Extending a lower bound as orbitals are added: 6 electrons in 6 orbitals of formamidine with its N1–C bond stretched to 1.90 Å

Formamidine (CH₄N₂, SMILES NC=N, with its heavy atoms numbered from the left), with its N1–C bond stretched from 1.36 to 1.90 Å. Bond lengths in Å: C–N3 1.26; C–H6 1.09. We keep 6 electrons in 6 localized RHF/6-31G* orbitals, and freeze the other 18. Filled in the mean field: 1 = σ(C–H6), 2 = σ(N1–C), 3 = πx(C–N3). Empty: 4 = π*(C–N3), 5 = σ*(N1–C), 6 = σ*(C–H6).

Let a_p and b_p remove an up and a down electron from orbital p, and E_pq = a_p†a_q + b_p†b_q. Then H = Σ h_pq E_pq + ½ Σ (pq|rs) (E_pq E_rs − δ_qr E_ps) is defined by these rounded integrals, with h_pq = h_qp and (pq|rs) = (qp|rs) = (rs|pq). Any others are set to zero. That can drop small repulsion integrals, apart from their mean field, which we add to h. With that and the rounding, this H is only a model of the active space. Energies are in millihartree.
h11 = −2883, h22 = −2470, h33 = −2309, h44 = −2141, h55 = −2156, h66 = −1912, h12 = −93, h15 = 46, h16 = −286, h25 = 302, h26 = −35, h34 = −287, h45 = −4, h56 = 45
(11|11) = 715, (11|22) = 350, (11|33) = 368, (11|44) = 431, (11|55) = 412, (11|66) = 648, (22|22) = 596, (22|33) = 301, (22|44) = 349, (22|55) = 546, (22|66) = 341, (33|33) = 518, (33|44) = 501, (33|55) = 366, (33|66) = 358, (44|44) = 530, (44|55) = 420, (44|66) = 414, (55|55) = 570, (55|66) = 401, (66|66) = 644
(12|12) = 16, (13|13) = 16, (14|14) = 35, (15|15) = 26, (16|16) = 155, (24|24) = 13, (25|25) = 162, (26|26) = 17, (34|34) = 149, (35|35) = 10, (36|36) = 10, (45|45) = 21, (46|46) = 22, (56|56) = 24
(11|12) = −17, (11|15) = 16, (11|16) = 25, (11|25) = −103, (11|26) = 40, (11|34) = 107, (22|12) = 33, (22|15) = −31, (22|16) = 66, (22|25) = 51, (22|26) = −21, (22|34) = 73, (22|56) = −21, (33|16) = 70, (33|25) = −83, (33|34) = −50, (33|56) = 32, (44|16) = 94, (44|25) = −97, (44|56) = 24, (55|12) = 26, (55|15) = −21, (55|16) = 96, (55|25) = −11, (55|26) = −17, (55|34) = 77, (66|12) = −19, (66|15) = 15, (66|16) = −10, (66|25) = −99, (66|26) = 38, (66|34) = 95
(12|15) = −18, (12|16) = 24, (12|56) = −11, (13|14) = 23, (13|36) = 11, (13|46) = 16, (14|24) = 11, (14|36) = 16, (14|45) = −11, (14|46) = 25, (15|16) = −10, (15|56) = 18, (16|25) = −39, (16|26) = −17, (16|34) = 37, (16|56) = 10, (23|45) = −10, (24|45) = −14, (25|26) = −17, (25|34) = −31, (25|56) = −21, (26|56) = −11, (35|45) = 11, (36|46) = 14

We have numbered the empty orbitals roughly in order of falling occupation, from a preliminary diagonalization of the whole active space. We begin with orbitals 1 to 4, dropping every term of H that has another, and then bring back the others one at a time. H, E₀, the operators and the sums over orbitals always refer to the orbitals kept so far.

E₀ is the lowest energy of this finite-basis H for 6 electrons with total spin 0. ⟨H⟩ is linear in the moments γ_pq = ⟨E_pq⟩ and Γ(pq|rs) = ⟨E_pq E_rs⟩ − δ_qr γ_ps, the spin-free one- and two-electron reduced density matrices (RDMs). As H is real, we can take the state to be real, with γ_pq = γ_qp and Γ(pq|rs) = Γ(rs|pq) = Γ(qp|sr). Minimizing ⟨H⟩ over all values of the moments that meet a chosen set of necessary conditions is a semidefinite program, and gives a lower bound (the variational 2-RDM method, or bootstrap).

Our operators are the excitations E_pq, the triplet excitations M_pq = √6 b_p†a_q, the singlet pairs S_pq = b_q a_p + b_p a_q, the triplet pairs T_pq = √6 a_q a_p, the hole pairs S† and T†, and c_p = √2 a_p and c†. The square roots only clear fractions. Averaging a state over all directions of its spin leaves γ and Γ unchanged, so we always do so, for trial states too. Then γ and Γ determine the averages of our operators' products. Normal ordering gives
⟨E_pq†E_rs⟩ = δ_pr γ_qs + Γ(qp|rs)
⟨M_pq†M_rs⟩ = 3δ_pr γ_qs − Γ(qp|rs) − 2Γ(qs|rp)
⟨S_pq†S_rs⟩ = Γ(pr|qs) + Γ(ps|qr)
For holes, add 2δ_pq w_rs + 2δ_rs w_pq − δ_ps w_rq − δ_rq w_ps to each Γ(pq|rs), where w = δ − γ.

The N-representability conditions that we impose are:
- Sum rules, two for the number of electrons and one for the total spin: Σ γ_pp = 6, Σ_r Γ(pq|rr) = 5γ_pq and Σ_r Γ(pr|rq) = −γ_pq.
- Box bounds: 0 ≤ γ_pp ≤ 2, 0 ≤ Γ(pp|qq) ≤ 4, and any other γ is within ±1 and Γ within ±2.
- ⟨A†A⟩ ≥ 0 for each single operator A above.
- The square O†O has ⟨O†O⟩ ≥ 0 for every real combination O of the operators in a chosen basis, so that their moment matrix ⟨A†B⟩ is positive semidefinite. It has a block for each type of operator, and the constant 1 counts as type E. Complete blocks give the P (S, T), Q (S†, T†) and G (E, M) conditions. With only two holes, as at the start, Q alone would already be exact.

This H is small enough to diagonalize, so we do that first. To make a trial state, we take the main kets of the exact lowest state, and optimize and round their amplitudes. This trial state, which we don't normalize, gives an upper bound. In its kets, pq creates the singlet pair a_p†b_q† + a_q†b_p†, and pp creates a_p†b_p†.
ψ = 50|11 22 33⟩ − 10|11 22 44⟩ + |11 22 34⟩ − |22 33 44⟩
Its energy is U ≈ −9513.250, and its correlation energy, counted from its first ket, is 30. The orbitals hold 2.00, 2.00, 1.92 and 0.08 electrons. By the gap we mean U minus the lower bound, and by a gain or loss a rise or fall of the lower bound. We also solve with complete blocks beforehand, and use that bound and E₀ to judge our progress and decide when to stop.

We start with the operators that come nearest to annihilating ψ, those whose ⟨A†A⟩ in ψ is under 0.5 times its average over all states with this number and spin:
Block E: all but the constant, E11, E22, E33, E41, E42 and E43
Block M: all but M41, M42 and M43
Block S: S14, S24, S34, S44
Block S†: all but S44†
Block T: T14, T24, T34
Block c: c4
Block c†: all but c4†
The bound is then −9921.

At each step we look for single operators or small groups that would rule out the current minimizer, and shortlist them, mainly by cheap estimates that use ψ. We try each candidate by solving again, and keep the one that raises the bound most per operator. Those that we show or work through are picked afterwards: the winner, and a sample that favours large gains and violations. Choices are made before rounding, and ties or very near ties are broken arbitrarily. Gains, losses and computed bounds follow from the rounded gaps, so a very small gain or loss shows as zero. Moments, matrix entries, weights and other diagnostics are each rounded from unrounded values, so they can disagree in the last digits, or show as zero when small. Numbers are computed in floating point unless they are called proved. Proved bounds are rounded outwards, and the windows between them come from the printed numbers, as do percentages. By the minimizer we mean the optimal moments, taken near their analytic centre if they aren't unique.

The dual solution is a certificate: it writes ⟨H⟩ as the bound plus nonnegative terms, such as weighted squares. A term's slack is its value in ψ, so the slacks add up to the gap and show where the bound, or ψ, falls short. In a tight certificate, an operator's square can therefore have a large weight only if the operator nearly annihilates ψ. A certificate's split into squares isn't unique, so squares that we quote in different places can come from different splits.

Step 1. The gap is 408. We try 16 candidates, and show 7.
Terms with most slack, taking at most one from each block: 149(2 + Γ(34|34)) has 241; 35(2 + Γ(14|14)) has 69.
(a) The minimizer has Γ(14|24) = −2 (0.00 in ψ; coefficient 22 in ⟨H⟩, counting every term with this moment) and Γ(14|14) = −2 (−0.04 in ψ; coefficient 35 in ⟨H⟩). For A = S11†, B = S12† and C = S44†,
⟨A†A⟩ = 4 − 4γ11 + 2Γ(11|11) = 0
⟨A†B⟩ = −2γ12 + 2Γ(11|12) = 0, ⟨B†B⟩ = 2 − γ11 − γ22 + Γ(11|22) + Γ(12|21) = 0
⟨A†C⟩ = 2Γ(14|14) = −4, ⟨B†C⟩ = 2Γ(14|24) = −4, ⟨C†C⟩ = 4 − 4γ44 + 2Γ(44|44) = 4
So O = A + B + C has ⟨O†O⟩ = −12, against 3.7 in ψ.
Adding S44† would constrain Γ(34|34), Γ(14|14), Γ(14|24) and Γ(24|24), whose box-bound terms have slack 241 + 69 + 44 + 26 = 380. It gains 408.
(b) The minimizer has Γ(34|34) = −2 (−0.38 in ψ; coefficient 149 in ⟨H⟩), γ33 = 2, γ44 = 0, Γ(33|44) = 0 and Γ(34|43) = 0. For O = M34 − 0.6 M43,
⟨O†O⟩ = [3γ44 − 2Γ(33|44) − Γ(34|43)] + 0.36[3γ33 − 2Γ(33|44) − Γ(34|43)] + 3.6Γ(34|34) = 0.00 + 2.16 − 7.20 = −5.04, against 0.92 in ψ.
Adding M43 would constrain Γ(34|34), whose box-bound term has slack 241. It gains 269.
(c) The minimizer has Γ(14|24) = −2 (0.00 in ψ; coefficient 22 in ⟨H⟩), γ22 = 2, Γ(14|41) = 0 and Γ(24|42) = 0. For O = E14 + 0.6 E42,
⟨O†O⟩ = [γ44 + Γ(14|41)] + 0.36[γ22 + Γ(24|42)] + 1.2Γ(14|24) = 0.00 + 0.72 − 2.40 = −1.68, against 0.69 in ψ.
Adding E42 would constrain Γ(14|24) and Γ(24|24), whose box-bound terms have slack 44 + 26 = 70. It gains 69.
Gains from other candidates: E43 → 251; M41 → 113; M42 → 70; S33 → 269.
We keep S44†, which puts a singlet pair into π*(C–N3). To see why S33† and S44† go together, note that S33†|11 22 44⟩ = S44†|11 22 33⟩. These kets have amplitudes −10 and 50 in ψ, so they cancel in S33† + 0.2 S44†. Its square averages to 0 in ψ, against 0.15 for S33† alone. The new certificate has S44† in the square of S33† + 0.23 S11† + 0.2 S44† + 0.15 S12† + …, with weight 182, and its cross terms with S44† supply all of the coefficient 149 of Γ(34|34) in ⟨H⟩.

With 1 operator added, the gap is 0.233. We stop here, and accept this gap against the 0.233 that complete blocks would leave. We try removing each operator in turn, and drop 30 that add little. We keep these, with a gap of 0.241:
Complete blocks: S†
Block E: E23, E24
Block M: M13, M23

The sum-of-squares certificate for the conditions that we chose, rounded to rational numbers and verified in exact arithmetic, proves E₀ ≥ −9513.492.

With the trial state, we have proved −9513.492 ≤ E₀ ≤ −9513.250, a window of 0.242, or 0.81% of ψ's correlation energy. Our earlier diagonalization gave E₀ ≈ −9513.483, so the lower bound is off by 0.009 and the upper by 0.233.

Now bring back orbital 5, σ*(N1–C). That can lower E₀, so the last lower bound need not hold.

As before, we first diagonalize H, solve with complete blocks, and make a trial state:
ψ = 500|11 22 33⟩ − 98|11 22 44⟩ − 74|11 33 55⟩ + 15|11 44 55⟩ + 11|11 25 34⟩ − 9|22 33 44⟩ + 8|11 22 34⟩ − 6|22 33 55⟩ − 5|11 25 33⟩ + 4|12 33 44⟩ − 4|12 33 55⟩ + 3|11 24 35⟩ − 3|11 33 44⟩
Its energy is U ≈ −9539.623, and its correlation energy, counted from its first ket, is 57. The orbitals hold 2.00, 1.96, 1.92, 0.08 and 0.05 electrons, each rounded separately.

With the basis that we have, the bound is −12409.

No operator in the basis acts on the new orbital yet. So for as long as box bounds account for over 30% of the gap, we try whole classes of operators that do, and keep the class that gains most per operator if it closes at least a fifth of the gap. The gap is 2869.
Terms with most slack: 223(2 + Γ(22|25)) has 442; 162(2 + Γ(25|25)) has 277; 99(2 + Γ(25|55)) has 198.
The off-diagonal moments that lower the minimizer's energy most, relative to ψ, are γ34 = 1 (0.02 in ψ; coefficient −574 in ⟨H⟩), Γ(11|25) = 2 (−0.03 in ψ; coefficient −206 in ⟨H⟩) and Γ(25|44) = 2 (0.00 in ψ; coefficient −194 in ⟨H⟩).
add | gain
E15, E25, E35, E45 | 242
E15, E25, E35, E45, E51, E52, E53, E54, E55 | 1032
E51, E52, E53, E54 | 226
M15, M25, M35, M45 | 195
M15, M25, M35, M45, M51, M52, M53, M54, M55 | 1219
M51, M52, M53, M54 | 339
S15, S25, S35, S45, S55 | 419
S15†, S25†, S35†, S45†, S55† | 2147
T15, T25, T35, T45 | 59
T15†, T25†, T35†, T45† | 49
We keep S15†, S25†, S35†, S45† and S55†.

The gap is 722.
Slack in each block or other part of the certificate, leaving out any that rounds to zero: box bounds 641, single operators 4, S† 77.
Off the diagonal, the energy is lowered most by Γ(11|25) = 1.91 (−0.03 in ψ; coefficient −206 in ⟨H⟩), Γ(11|34) = −1.71 (0.05 in ψ; coefficient 214 in ⟨H⟩), Γ(25|43) = 1.91 (−0.03 in ψ; coefficient −62 in ⟨H⟩) and Γ(15|22) = 1.94 (0.00 in ψ; coefficient −62 in ⟨H⟩).
add | gain
E15, E25, E35, E45 | 253
E15, E25, E35, E45, E51, E52, E53, E54, E55 | 476
E51, E52, E53, E54 | 227
M15, M25, M35, M45 | 222
M15, M25, M35, M45, M51, M52, M53, M54, M55 | 348
M51, M52, M53, M54 | 66
S15, S25, S35, S45, S55 | 31
T15, T25, T35, T45 | 204
T15†, T25†, T35†, T45† | 179
We keep E15, E25, E35 and E45.

The gap is 469.
Slack by part: box bounds 382, single operators 5, E 2, M 1, S† 79.
Terms with most slack: 62(2 + Γ(12|25)) has 124; 42(2 + Γ(23|45)) has 85; 43(2 − Γ(25|34)) has 83.
Off the diagonal, the energy is lowered most by Γ(11|25) = 1.88 (−0.03 in ψ; coefficient −206 in ⟨H⟩), Γ(25|34) = 2 (0.07 in ψ; coefficient −62 in ⟨H⟩), Γ(25|43) = 1.88 (−0.03 in ψ; coefficient −62 in ⟨H⟩) and Γ(15|22) = 1.89 (0.00 in ψ; coefficient −62 in ⟨H⟩).
add | gain
E51, E52, E53, E54 | 200
E51, E52, E53, E54, E55 | 223
M15, M25, M35, M45 | 13
M15, M25, M35, M45, M51, M52, M53, M54, M55 | 144
M51, M52, M53, M54 | 76
S15, S25, S35, S45, S55 | 31
T15, T25, T35, T45 | 0
T15†, T25†, T35†, T45† | 2
We keep E51, E52, E53 and E54.

We try the classes once more, but the one that gains most per operator would close less than a fifth of the gap, so we leave it out.

In tables, O combines the new operators, and perhaps some already in the basis, so that its square has a negative average at the minimizer.

Steps 1 to 7, showing only what we keep:
step | gap | add | O | ⟨O†O⟩ | in ψ | gain
1 | 268.7 | E21 | E21 + E25 | −4.0 | 0.09 | 126.5
2 | 142.2 | E44 | E15 + E44 | −3.8 | 0.15 | 72.0
3 | 70.2 | E34, E43 | E25 − 0.7 E34 − 0.5 E43 | −1.1 | 0.26 | 41.7
4 | 28.52 | E55 | E55 − 0.9 E54 | −0.28 | 0.15 | 8.82
5 | 19.70 | E22 | E25 − E34 − 0.3 E43 + 0.3 E52 + 0.2 E22 | −0.086 | 0.16 | 3.53
6 | 16.17 | 1 | E55 − 0.5 E44 + 0.45 E22 − 0.9 | −0.079 | 0.063 | 6.35
7 | 9.82 | E11 | E25 − 0.6 E11 + 0.6 E22 + 0.2 E52 | −0.19 | 0.040 | 2.68

If a square averages to −v at the minimizer, forcing it up to zero should raise the bound by about kv²/2, where k is its stiffness. A new operator often gains more than that, since it allows other squares too. One extra solve gives the stiffness of every square: 1/k = gᵀ(∇²Φ)⁻¹g, where g is the gradient of that average with respect to the independent moments, and Φ = −μ Σ log det is the interior-point solver's barrier, summed over the blocks and scalar inequalities, at the central path's point with μ = gap/200. These estimates can be a poor guide, so we leave them out at steps where box bounds account for much of the gap, and out of a step's table, or its set of worked examples, if that has an estimate far above the gap.

Step 8. The gap is 7.14. We try 33 candidates, and show 9.
Slack by part: single operators 0.5, E 3.6, M 0.4, S† 2.6.
Terms with most slack: the square of S15† − 0.55 S12† − 0.5 S11† − 0.31 S22† + … with weight 112 has 1.3; the square of E35 + 0.95 E45 − 0.78 E23 + 0.74 E54 + … with weight 13 has 1.3.
(a) The minimizer has Γ(25|25) = −0.317 (−0.289 in ψ; coefficient 162 in ⟨H⟩), Γ(55|55) = 0.038 (0.043 in ψ) and Γ(22|22) = 1.95. For O = S55 + 0.16 S22,
⟨O†O⟩ = 2Γ(55|55) + 0.0512Γ(22|22) + 0.64Γ(25|25) = 0.076 + 0.100 − 0.203 = −0.027, against 0.0017 in ψ.
Adding S22 and S55 would give the enlarged matrix the lowest eigenvalue −0.026, whose eigenvector's square has stiffness 1600, which suggests a gain of 0.54. They gain 0.56.
(b) The minimizer has Γ(12|43) = −0.22 (0.00 in ψ; coefficient 0 in ⟨H⟩), γ22 = 1.95, γ44 = 0.09, Γ(12|21) = −1.95 and Γ(34|43) = 0.00. For O = E12 + 0.8 E34,
⟨O†O⟩ = [γ22 + Γ(12|21)] + 0.64[γ44 + Γ(34|43)] + 1.6Γ(12|43) = 0.00 + 0.06 − 0.35 = −0.29, against 0.051 in ψ.
Adding E12 would give eigenvalue −0.21 and stiffness 29, so we expect 0.64. It gains 0.82.
(c) The minimizer has Γ(14|54) = 0.058 (0.00 in ψ; coefficient −22 in ⟨H⟩), Γ(14|42) = −0.05 (0.00 in ψ; coefficient 22 in ⟨H⟩), Γ(24|54) = 0.029 (0.000 in ψ; coefficient −28 in ⟨H⟩), γ44 = 0.086, γ55 = 0.05, Γ(14|41) = −0.08, Γ(24|42) = −0.06 and Γ(45|54) = −0.02. For O = E14 − 0.8 E45 + 0.7 E24,
⟨O†O⟩ = [γ44 + Γ(14|41)] + 0.64[γ55 + Γ(45|54)] + 0.49[γ44 + Γ(24|42)] − 1.6Γ(14|54) + 1.4Γ(14|42) − 1.12Γ(24|54) = 0.006 + 0.019 + 0.013 − 0.093 − 0.070 − 0.032 = −0.157, against 0.030 in ψ.
Adding E14 would give eigenvalue −0.10 and stiffness 5.1, so we expect 0.03. It gains 2.18.
Gains from other candidates: E13 → 1.17; M14 → 0.26; M24 → 0.35; T25 and T34 → 0.25; T14† and T23† → 0.32; T25† and T34† → 0.35.
We keep E14, which moves an electron from π*(C–N3) to σ(C–H6). Since E14 puts an electron into the nearly full σ(C–H6), it nearly annihilates ψ, and its square averages to only 0.0007 there. The new certificate has E14 in the square of E14 + 0.35 E24 − 0.28 E54 − 0.27 E45 + …, with weight 32, and its cross terms with E14 supply −17 of the coefficient −22 of Γ(14|54) in ⟨H⟩.

Step 9. The gap is 4.96. We try 22 candidates, and show 13.
Slack by part: single operators 0.6, E 2.7, S† 1.7.
Terms with most slack: the square of E45 + 0.93 E35 + 0.73 E54 − 0.72 E24 + … with weight 14 has 1.3; the square of S11† + 0.68 S12† + 0.57 S22† + 0.39 S33† + … with weight 103 has 0.6; the square of M22 with weight 67 has 0.38.
(a) The minimizer has Γ(35|45) = −0.04 (0.00 in ψ; coefficient 22 in ⟨H⟩) and Γ(23|35) = −0.010 (0.015 in ψ; coefficient 0 in ⟨H⟩). For A = E35, B = E32, C = E23 and D = E54,
⟨A†A⟩ = γ55 + Γ(35|53) = 0.025
⟨A†B⟩ = γ25 + Γ(23|35) = −0.035, ⟨B†B⟩ = γ22 + Γ(23|32) = 0.052
⟨A†C⟩ = Γ(23|53) = −0.007, ⟨B†C⟩ = Γ(23|23) = 0.018, ⟨C†C⟩ = γ33 + Γ(23|32) = 0.019
⟨A†D⟩ = Γ(35|45) = −0.036, ⟨B†D⟩ = Γ(23|54) = 0.018, ⟨C†D⟩ = Γ(23|45) = 0.022, ⟨D†D⟩ = γ44 + Γ(45|54) = 0.063
So O = A + 0.6B − 0.5C + 0.5D has ⟨O†O⟩ = −0.018, against 0.048 in ψ.
Adding E32 would give eigenvalue −0.013 and stiffness 1.5, so we expect less than 0.01. It gains 0.32.
(b) The minimizer has Γ(24|54) = 0.027 (0.000 in ψ; coefficient −28 in ⟨H⟩), Γ(22|55) = 0.01, Γ(23|53) = −0.01, Γ(25|52) = 0.01, Γ(33|33) = 1.92, Γ(34|34) = −0.39 and Γ(44|44) = 0.074. For O = S44 − 0.8 S25 + 0.2 S33,
⟨O†O⟩ = 2Γ(44|44) + 0.64[Γ(22|55) + Γ(25|52)] + 0.08Γ(33|33) − 3.2Γ(24|54) + 0.8Γ(34|34) − 0.64Γ(23|53) = 0.148 + 0.013 + 0.154 − 0.086 − 0.312 + 0.006 = −0.077, against 0.0039 in ψ.
Adding S25, S33 and S44 would give eigenvalue −0.050 and stiffness 870, so we expect 1.1. They gain 0.59.
Gains from other candidates: E13 → 0.14; E41 → 0.12; E42 → 0.10; M24, M45 and M54 → 0.25; M25, M33 and M52 → 0.83; M25, M44 and M52 → 0.79; M32 → 0.02; S22, S34 and S55 → 0.73; S22 and S55 → 0.40; T25 and T34 → 0.39; T25† and T34† → 0.43.
We keep E32, which moves an electron from σ(N1–C) to πx(C–N3). Since E32 puts an electron into the nearly full πx(C–N3), it nearly annihilates ψ, and its square averages to only 0.074 there. The new certificate has E32 in the square of E35 + 0.65 E24 − 0.6 E23 + 0.4 E32 + …, with weight 20.

Step 10. The gap is 4.64. We try 22 candidates, and show 7.
add | lowest eigenvector of the enlarged matrix | eigenvalue −v | eigenvector's square in ψ | k | kv²/2 | gain
E13 | 0.7 E13 − 0.5 E25 + 0.4 E24 − 0.2 E45 + … | −0.019 | 0.0053 | 3.4 | <0.01 | 0.12
E41 | 0.8 E14 + 0.5 E24 − 0.3 E45 + 0.04 E41 + … | −0.0026 | 0.0062 | 43000 | 0.15 | 0.12
M25, M33, M52 | 0.8 M25 − 0.6 M33 − 0.2 M13 − 0.1 M52 + … | −0.046 | 0.0022 | 16 | 0.02 | 0.65
M32, M45 | 0.9 M13 − 0.4 M45 + 0.3 M32 + 0.2 M23 | −0.0082 | 0.031 | 1500 | 0.05 | 0.06
S22, S34, S55 | 0.8 S55 + 0.6 S34 + 0.1 S22 | −0.064 | 0.0024 | 330 | 0.68 | 0.77
S34, S55 | 0.9 S34 + 0.5 S55 | −0.022 | 0.027 | 380 | 0.09 | 0.08
T25, T34 | 0.7 T25 − 0.7 T34 | −0.026 | 0.0019 | 1200 | 0.41 | 0.29
We keep S22, S34 and S55. Note that S55|11 33 55⟩ = S22|11 22 33⟩. These kets have amplitudes −74 and 500 in ψ, so they cancel in S55 + 0.15 S22. Its square averages to 0.0011 in ψ, against 0.087 for S55 alone. The new certificate has S22 in the square of S55 + 0.16 S34 + 0.15 S22, with weight 33.

Step 11. The gap is 3.87. We try 25 candidates, and show 10.
add | eigenvector | −v | in ψ | k | kv²/2 | gain
E12 | 0.7 E12 + 0.6 E35 − 0.3 E34 + 0.08 E32 + … | −0.050 | 0.0026 | 1.4 | <0.01 | 0.09
E13 | 0.7 E13 − 0.7 E25 + 0.2 E24 − 0.1 E52 + … | −0.050 | 0.0009 | 1.3 | <0.01 | 0.02
E41 | 0.8 E14 + 0.4 E24 + 0.3 E35 + 0.04 E41 + … | −0.0024 | 0.0054 | 35000 | 0.10 | 0.10
E42 | 0.6 E24 + 0.5 E14 − 0.4 E45 + 0.04 E42 + … | −0.0028 | 0.015 | 28000 | 0.11 | 0.13
M34, M43 | M34 − 0.2 M43 + … | −0.013 | 0.0005 | 1400 | 0.12 | 0.12
M34, M43, M55 | 0.8 M34 − 0.6 M55 − 0.2 M43 + … | −0.030 | 0.0015 | 990 | 0.45 | 0.37
S11 | S55 + 0.2 S22 + 0.1 S34 + 0.02 S11 | −0.0016 | 0.0012 | 34000 | 0.04 | 0.05
S25, S33, S44 | 0.7 S44 + 0.6 S55 − 0.3 S25 + 0.2 S33 + … | −0.047 | 0.0042 | 130 | 0.14 | 0.25
S44 | 0.9 S55 + 0.3 S34 + 0.2 S44 + 0.2 S22 | −0.0034 | 0.0044 | 1200 | 0.01 | 0.02
T25†, T34† | 0.7 T25† − 0.7 T34† | −0.016 | 0.0003 | 710 | 0.09 | 0.09
We keep E42, which moves an electron from σ(N1–C) to π*(C–N3).

With 27 operators added, the gap is 3.74. We stop here to keep the program small. We try removing each operator in turn, and drop E53, M13, M23 and S45†, which add little. The gap is then 3.81.

The sum-of-squares certificate for the conditions that we chose, rounded to rational numbers and verified in exact arithmetic, proves E₀ ≥ −9543.44.

With the trial state, we have proved −9543.44 ≤ E₀ ≤ −9539.62, a window of 3.82, or 6.7% of ψ's correlation energy. Our earlier diagonalization gave E₀ ≈ −9539.76, so the lower bound is off by 3.68 and the upper by 0.14.

Now bring back orbital 6, σ*(C–H6).

As before, we first diagonalize H, solve with complete blocks, and make a trial state:
ψ = 200|11 22 33⟩ − 39|11 22 44⟩ − 30|11 33 55⟩ − 17|22 33 66⟩ + 6|11 44 55⟩ + 4|11 22 34⟩ + 4|11 25 34⟩ + 4|11 33 56⟩ + 4|13 22 46⟩ − 3|12 33 66⟩ + 3|16 25 33⟩ − 3|22 33 44⟩ + 3|22 44 66⟩ + 3|33 55 66⟩ − 2|11 25 33⟩ − 2|11 33 66⟩ + 2|12 33 44⟩ − 2|22 33 55⟩ + 2|22 33 56⟩ + |11 24 35⟩ − |13 46 55⟩ − |16 25 44⟩ + |16 33 55⟩
Its energy is U ≈ −9559.071, and its correlation energy, counted from its first ket, is 76. The orbitals hold 1.98, 1.95, 1.92, 0.08, 0.05 and 0.02 electrons.

With the basis that we have, the bound is −13893.

The gap is 4334.
Slack by part: box bounds 4301, single operators 9, E 12, S† 12.
Terms with most slack: 161(2 − Γ(16|66)) has 322; 155(2 + Γ(16|16)) has 284.
Off the diagonal, the energy is lowered most by Γ(16|55) = −2 (0.00 in ψ; coefficient 192 in ⟨H⟩), Γ(16|44) = −2 (0.00 in ψ; coefficient 188 in ⟨H⟩) and Γ(16|16) = −2 (−0.17 in ψ; coefficient 155 in ⟨H⟩).
add | gain
E16, E26, E36, E46, E56 | 2796
E16, E26, E36, E46, E56, E61, E62, E63, E64, E65, E66 | 4117
E61, E62, E63, E64, E65 | 2218
M16, M26, M36, M46, M56 | 37
M16, M26, M36, M46, M56, M61, M62, M63, M64, M65, M66 | 1316
M61, M62, M63, M64, M65 | 9
S16, S26, S36, S46, S56, S66 | 1076
S16†, S26†, S36†, S46†, S56†, S66† | 3227
T16, T26, T36, T46, T56 | 28
T16†, T26†, T36†, T46†, T56† | 26
We keep E16, E26, E36, E46 and E56.

The gap is 1538.
Slack by part: box bounds 1392, single operators 5, E 125, S† 16.
Terms with most slack: 164(2 − Γ(16|66)) has 328; 155(2 + Γ(16|16)) has 284.
Off the diagonal, the energy is lowered most by Γ(16|16) = −2 (−0.17 in ψ; coefficient 155 in ⟨H⟩), Γ(16|33) = −2 (0.00 in ψ; coefficient 140 in ⟨H⟩), Γ(26|66) = −2 (0.00 in ψ; coefficient 76 in ⟨H⟩) and Γ(14|46) = −2 (0.00 in ψ; coefficient 50 in ⟨H⟩).
add | gain
E61, E62, E63, E64, E65 | 891
E61, E62, E63, E64, E65, E66 | 1321
M16, M26, M36, M46, M56 | 12
M16, M26, M36, M46, M56, M61, M62, M63, M64, M65, M66 | 948
M61, M62, M63, M64, M65 | 3
S16, S26, S36, S46, S56, S66 | 648
S16†, S26†, S36†, S46†, S56†, S66† | 1396
T16, T26, T36, T46, T56 | 17
T16†, T26†, T36†, T46†, T56† | 3
We keep S16†, S26†, S36†, S46†, S56† and S66†.

Steps 1 to 3, showing only what we keep:
step | gap | add | O | ⟨O†O⟩ | in ψ | gain
1 | 141.8 | E33 | E16 − 0.9 E22 + 0.8 E33 + 0.8 E44 | −0.40 | 0.11 | 56.7
2 | 85.1 | S44, S66 | S44 + S66 | −5.7 | 0.19 | 36.0
3 | 49.1 | E61 | E16 − 0.7 E25 + 0.3 E61 − 0.2 E52 | −0.10 | 0.089 | 18.2

Step 4. The gap is 30.9. We try 31 candidates, and show 10.
Slack by part: single operators 1.4, E 13.5, S 0.7, S† 15.3.
Terms with most slack: the square of S11† − 0.46 S25† − 0.3 S12† + 0.28 S33† + … with weight 80 has 5; the square of E16 + 0.78 E56 − 0.66 E25 − 0.54 + … with weight 83 has 4.0.
Off the diagonal, the energy is lowered most by Γ(16|16) = −0.26 (−0.17 in ψ; coefficient 155 in ⟨H⟩), γ25 = −0.032 (−0.014 in ψ; coefficient 604 in ⟨H⟩) and Γ(25|25) = −0.34 (−0.29 in ψ; coefficient 162 in ⟨H⟩).
add | eigenvector | −v | in ψ | k | kv²/2 | gain
E31 | 0.6 E46 + 0.5 E24 + 0.4 E31 + 0.3 E35 + … | −0.020 | 0.019 | 610 | 0.1 | 0.5
E64 | 0.6 E24 + 0.6 E64 + 0.4 E46 − 0.2 E54 + … | −0.077 | 0.038 | 230 | 0.7 | 1.3
E65 | 0.7 E65 − 0.5 E26 − 0.4 E25 + 0.3 E16 + … | −0.19 | 0.024 | 250 | 4.5 | 5.5
M26, M55 | 0.7 M55 + 0.7 M26 | −0.23 | 0.010 | 57 | 1.5 | 1.5
M26, M55, M65 | 0.7 M26 + 0.5 M65 + 0.4 M55 | −0.40 | 0.052 | 47 | 3.8 | 3.5
M26, M65 | 0.7 M26 + 0.7 M65 | −0.31 | 0.065 | 34 | 1.6 | 1.5
S25 | 0.7 S25 − 0.7 S66 − 0.2 S44 + 0.1 S55 + … | −0.24 | 0.024 | 85 | 2.4 | 2.6
S35 | 0.7 S66 + 0.6 S35 + 0.4 S44 − 0.2 S55 + … | −0.017 | 0.055 | 7.7 | <0.1 | 0.0
T25, T56 | 0.8 T25 − 0.6 T56 | −0.10 | 0.002 | 170 | 0.9 | 1.2
T15†, T25†, T26† | 0.8 T25† + 0.4 T15† − 0.3 T26† | −0.047 | 0.010 | 710 | 0.8 | 1.5
We keep E65, which moves an electron from σ*(N1–C) to σ*(C–H6). The new certificate has E65 in the square of E22 + 0.73 E55 − 0.53 E65 + 0.47 E25 − 2.44 + …, with weight 65, and its cross terms with E65 supply −32 of the coefficient −42 of Γ(25|56) in ⟨H⟩.

Step 5. The gap is 25.43. We try 29 candidates, and show 10.
(a) The minimizer has Γ(35|46) = −0.028 (0.000 in ψ; coefficient 0 in ⟨H⟩) and Γ(56|65) = −0.014 (0.000 in ψ; coefficient 24 in ⟨H⟩). For A = S56 and B = S34,
⟨A†A⟩ = Γ(55|66) + Γ(56|65) = 0.011
⟨A†B⟩ = Γ(35|46) + Γ(36|45) = −0.0215, ⟨B†B⟩ = Γ(33|44) + Γ(34|43) = 0.020
So O = A + 0.8B has ⟨O†O⟩ = −0.011, against 0.0063 in ψ.
Adding S56 would give eigenvalue −0.020 and stiffness 33, so we expect 0.01. It gains 0.01. The new minimizer satisfies this square mainly by moving Γ(35|46) from −0.028 to 0.006.
(b) The minimizer has Γ(12|43) = 0.034 (0.000 in ψ; coefficient 0 in ⟨H⟩), γ22 = 1.934, γ33 = 1.92, γ44 = 0.084, Γ(12|21) = −1.921, Γ(12|34) = −0.013, Γ(34|34) = −0.393 and Γ(34|43) = 0.010. For O = E12 − E34 − 0.2 E43,
⟨O†O⟩ = [γ22 + Γ(12|21)] + [γ44 + Γ(34|43)] + 0.04[γ33 + Γ(34|43)] − 2Γ(12|43) − 0.4Γ(12|34) + 0.4Γ(34|34) = 0.013 + 0.094 + 0.077 − 0.068 + 0.005 − 0.157 = −0.036, against 0.023 in ψ.
Adding E12 would give eigenvalue −0.034 and stiffness 76, so we expect 0.04. It gains 2.65.
(c) The minimizer has Γ(46|46) = −0.053 (0.00 in ψ; coefficient 22 in ⟨H⟩), Γ(16|16) = −0.26 (−0.17 in ψ; coefficient 155 in ⟨H⟩), Γ(11|11) = 1.96, Γ(14|14) = −0.09, Γ(44|44) = 0.08 and Γ(66|66) = 0.041. For O = S66 + 0.6 S44 + 0.2 S11,
⟨O†O⟩ = 2Γ(66|66) + 0.72Γ(44|44) + 0.08Γ(11|11) + 2.4Γ(46|46) + 0.8Γ(16|16) + 0.48Γ(14|14) = 0.082 + 0.058 + 0.157 − 0.127 − 0.208 − 0.043 = −0.081, against 0.10 in ψ.
Adding S11 would give eigenvalue −0.072 and stiffness 440, so we expect 1.1. It gains 1.23.
Gains from other candidates: M34, M43 and M61 → 1.41; S11 and S33 → 1.84; S12 → 0.19; S15 → 0.12; S24 → 0.00; S33 → 0.78; T15, T16 and T26 → 3.33.
We keep E12, which moves an electron from σ(N1–C) to σ(C–H6). The new certificate has E12 in the square of E22 + 0.89 E55 + 0.5 E12 − 3.61 + …, with weight 150.

Steps 6 to 10, showing only what we keep:
step | gap | add | O | ⟨O†O⟩ | in ψ | gain
6 | 22.78 | E62 | E16 − 0.5 E34 + 0.2 E55 + 0.1 E61 − 0.07 E43 − 0.07 E62 | −0.0039 | 0.011 | 1.49
7 | 21.29 | S11 | S66 + 0.6 S44 + 0.2 S11 | −0.076 | 0.10 | 0.98
8 | 20.31 | E41 | E36 + 0.5 E46 + 0.1 E41 | −0.023 | 0.017 | 0.74
9 | 19.57 | E31 | E46 + 0.8 E31 + 0.7 E24 | −0.032 | 0.035 | 1.03
10 | 18.54 | M16, M34, M43, M61 | M16 + M34 − 0.3 M43 − 0.2 M61 | −0.34 | 0.10 | 3.07

With 25 operators added, the gap is 15.47. We stop here to keep the program small. We try removing each operator in turn, and drop E11, E42, S23†, S24† and S35†, which add little. The gap is then 16.09.

The sum-of-squares certificate for the conditions that we chose, rounded to rational numbers and verified in exact arithmetic, proves E₀ ≥ −9575.16. These are some of its main squares:
weight | operator | slack
274 | E16 + 0.43 E55 + 0.42 E44 − 1.5 + … | 1.3
220 | E22 + 0.91 E55 + 0.68 E33 − 3.34 + … | 0.7
165 | E34 − 0.53 E33 − 0.49 E44 + 1.02 + … | 0.4
148 | E25 − 0.34 E44 − 0.31 E33 + 0.64 + … | 0.5
108 | S22† + 0.24 S25† + 0.17 S55† − 0.09 S15† + … | 0.5
The sum E22 + E55 counts the electrons in σ(N1–C) and σ*(N1–C) together, and that number fluctuates much less than its parts: its variance is 0.0023 in ψ, against 0.092 for E22 alone.

With the trial state, we have proved −9575.16 ≤ E₀ ≤ −9559.07, a window of 16.09, or 21% of ψ's correlation energy. Our earlier diagonalization gave E₀ ≈ −9559.97, so the lower bound is off by 15.19 and the upper by 0.90.

Here is a summary, with the gaps that complete blocks would leave, alone and with the T1 and T2 conditions (⟨O†O + OO†⟩ ≥ 0 for every cubic O):
orbitals | operators kept | gap | with P, Q and G | with T1 and T2 too
4 | 14 | 0.241 | 0.233 | 0.233
5 | 37 | 3.81 | 1.295 | 0.158
6 | 57 | 16.09 | 6.16 | 0.996